Ground-state bootstrap of two coupled Kerr oscillators with three-photon driving

Bosonic modes a and b have, with no cut-off on the number of quanta,
  H = a†²a² − a†a − (a†³ + a³) + b†²b² − b†b − (b†³ + b³) + (a†b + b†a).
Bound its lowest eigenvalue E₀ on both sides.

Bounds, including derived ones, are rounded outwards (lower ones down, upper ones up). Widths and growth factors come from the printed numbers, and keep two significant digits.

H conserves a†a + b†b modulo 3. Means are taken in a ground state, averaged over all phase rotations that fix H, (a, b) → (b, a) and complex conjugation, so they are real. The equations of motion are
  [a, H] = 2a†a² − 3a†² − a + b
  [b, H] = 2b†b² − 3b†² + a − b
Stationarity, ⟨[O, H]⟩ = 0, gives
  O = a³: 6⟨a†a⁴⟩ − 9⟨a†²a²⟩ + 3⟨a³⟩ + 3⟨a²b⟩ − 18⟨a†a⟩ − 6 = 0
  O = b³: 6⟨b†b⁴⟩ − 9⟨b†²b²⟩ + 3⟨ab²⟩ + 3⟨b³⟩ − 18⟨b†b⟩ − 6 = 0
No operator lowers the ground energy, so ⟨O†[H, O]⟩ ≥ 0:
  O = a: −2⟨a†²a²⟩ + 3⟨a³⟩ + ⟨a†a⟩ − ⟨b†a⟩ ≥ 0
  O = a†: 2⟨a†²a²⟩ − 3⟨a³⟩ + 3⟨a†a⟩ + ⟨b†a⟩ − 1 ≥ 0
  O = a†a: 9⟨a³⟩ − ⟨b†a⟩ ≥ 0
  O = a†b: 2⟨a†²b†a²b⟩ − 2⟨a†b†²ab²⟩ − 3⟨b†a³b⟩ + 3⟨a†ab³⟩ − ⟨a†b†a²⟩ + 4⟨a†b†ab⟩ + ⟨b†²ab⟩ − 2⟨b†²b²⟩ + 3⟨b³⟩ − ⟨b†a⟩ ≥ 0

For a short certificate, H equals −21 + Σ v†Gv, where the positive pivots of G's Gaussian elimination show that it is a sum of squares:
  v = (b†b, a†b, a†a, 1), G = [0.352, −0.1, −0.0561, −1.60425; −0.1, 0.0365, −0.0321, 0.6961; −0.0561, −0.0321, 0.413, −1.6915; −1.60425, 0.6961, −1.6915, 17.21], pivots ≈ 0.35, 0.0081, 0.12, 0.48
    v†Gv = 0.413a†²a² − 0.0321(a†²ab + a†b†a²) − 0.0757a†b†ab − 0.1(a†b†b² + b†²ab) + 0.352b†²b² − 2.97a†a + 0.664(a†b + b†a) − 2.82b†b + 17.21
  v = (b², ab, a², b†, a†), G = [0.648, 0.1, 0, −1, 0.035; 0.1, 0.0757, 0.0321, −0.035, 0.073; 0, 0.0321, 0.587, −0.073, −1; −1, −0.035, −0.073, 1.82, 0.336; 0.035, 0.073, −1, 0.336, 1.97], pivots ≈ 0.65, 0.060, 0.57, 0.0078, 9.2×10⁻⁴
    v†Gv = 0.587a†²a² + 0.0321(a†²ab + a†b†a²) + 0.0757a†b†ab + 0.1(a†b†b² + b†²ab) + 0.648b†²b² − (a†³ + a³) − (b†³ + b³) + 1.97a†a + 0.336(a†b + b†a) + 1.82b†b + 3.79
So E₀ ≥ −21.

By themselves, squares O†O with O above degree 2 add nothing, since their leading terms can't cancel. They count in the rows that impose both ⟨O†O⟩ ≥ 0 and ⟨O†[H, O]⟩ ≥ 0. The table has the least and greatest ⟨H⟩ that the constraints allow, for all O up to a degree, from exactly checked semidefinite duals. The width between them is relative to 1.25, the best upper bound's gain over the best coherent state, whose energy is about −12.501.

constraints | free moments | lower | upper | width | seconds
squares only | 8 | −19.05 | none | — | 0.05
both, degree 2 | 14 | −19.05 | −2.31 | 13 | 0.1
both, degree 3 | 32 | −15.36 | −3.77 | 9.3 | 0.2
both, degree 4 | 57 | −13.816 | −5.81 | 6.4 | 0.7
both, degree 5 | 85 | −13.75375 | −11.54 | 1.8 | 3
both, degree 6 | 130 | −13.7527852 | −13.64 | 0.090 | 20

A trial state with 30 oscillator states a mode gives E₀ ≤ −13.7527834. With constraints left out at degree 5, each bound's distance from the opposite end of the best interval, [−13.7527852, −13.7527834], grows by the factor in brackets:

restriction | lower | upper
O above degree 2 only annihilates | −18.40 (×4800) | −3.48 (×4.6)
O above degree 2 has at most one creation operator | −14.23 (×490) | −4.97 (×4.0)
no O above degree 2 mixes modes | −14.01 (×270) | −5.03 (×3.9)
⟨O†[H, O]⟩ ≥ 0 only to degree 4, stationarity kept | −13.7552 (×2.5) | −9.51 (×1.9)
⟨O†O⟩ only to degree 4 | −13.769 (×17) | −9.41 (×2.0)

With ⟨H⟩ at most the trial state's energy, the constraints bound other means, beside uncertified values.

mean of | certified at degree 5 | an optimum with squares only
a†a | [3.397, 3.421] | 4.33
a†²a² | [12.535, 12.631] | 15.19
a†b + b†a | [−4.353, −4.308] | −5.23
a†b†ab | [11.35, 11.51] | 19.28

The best coherent state, rounded to a = −1 + 1.6i and b = 1.9 − 0.1i, gives E₀ ≤ −12.486. The ratio ⟨a†²a²⟩/⟨a†a⟩² is in [1.071, 1.095], so the quanta are bunched. The covariance of a†a and b†b is negative, in [−0.36, −0.02].